Proving the ground-state spin of a seven-site cluster with 16 bonds as a site energy varies

The seven sites have one orbital each, and the 16 bonds are 1–2–…–7, 1–4, 1–5, 1–7, 2–4, 2–5, 2–7, 3–5, 3–7, 4–7 and 5–7. The Hamiltonian is H = −t Σ hᵢⱼ + U Σ nᵢ↑nᵢ↓, where hᵢⱼ = Σσ (c†ᵢσ cⱼσ + h.c.) hops along a bond. Here t = 1 and U = 8, so energies are in units of t.

Let H(λ) be this Hamiltonian with the energy of sites 5 and 7 lowered by λ. E(S) is the finite model's lowest energy with nine electrons and total spin S. Which spin is lowest at each point of 0 ≤ λ ≤ 1.5?

Lower bounds are rounded down, intervals where the spin is proved are rounded inwards, and those that contain a crossing outwards. Percentages come from the printed intervals.

Values on a grid prove nothing in between, but each E is a minimum of functions linear in λ, and so is concave. It therefore lies above the chord through any two lower bounds, between their points, and below the straight line ⟨H(λ)⟩ of any one trial state, whose slope is that state's occupation of the shifted sites, with a minus sign. The lower bounds below come from verified Cholesky factorizations (the numbers of multiplets are 490 for S = 1/2 and 224 for S = 3/2; 0.3 s in all), and the lines from the lowest state at each point, rounded upwards.

λ | E(1/2) ≥ | line above E(1/2) | E(3/2) ≥ | line above E(3/2) | other spins ≥
0 | 10.4913 | 10.4914 − 2.4685λ | 10.1991 | 10.1992 − 2.4314λ | 10.5663
0.7 | 8.4692 | 10.5646 − 2.9933λ | 8.4623 | 10.2339 − 2.5307λ | 8.7922
0.8 | 8.1685 | 10.5849 − 3.0204λ | 8.2085 | 10.2444 − 2.5447λ | 8.5346
1.5 | 5.9922 | 10.7812 − 3.1926λ | 6.1762 | 10.9988 − 3.2149λ | 6.7012

The lines above E(1/2) from λ = 0.8 and 1.5 meet at λ ≈ 1.13995, at a height of 7.1418. The nearest rival chord, under E(3/2), is at 7.2215 there and clears both ends too, so S = 1/2 on that whole interval. Between λ = 0.7 and 0.8, the chord under E(1/2) minus the line 10.2339 − 2.5307λ above E(3/2) goes from 0.00679 to −0.04084, which gives S = 3/2 from 0.7 up to 0.7142. Between λ = 0.8 and 0.7, the chord under E(3/2) minus the line 10.5849 − 3.0204λ above E(1/2) goes from 0.03992 to −0.00832, which gives S = 1/2 from 0.8 down to 0.718. The points were chosen one at a time, each near the middle of a long stretch that was still open. Using every interval's chords and the lines from its two ends, they decide this much:

point added | proved | share of the range left open
0 and 1.5 | S = 3/2 on (0, 0.51); S = 1/2 on (1.14, 1.5) | 42%
0.8 | S = 3/2 on (0, 0.688); S = 1/2 on (0.725, 1.5) | 2.5%
0.7 | S = 3/2 on (0, 0.7142); S = 1/2 on (0.7154, 1.5) | 0.080%

The quartet and the doublet cross somewhere in 0.7142 ≤ λ ≤ 0.7154. At λ = 0.7 their lines' slopes are −2.5307 and −2.9933, so raising λ favours the doublet.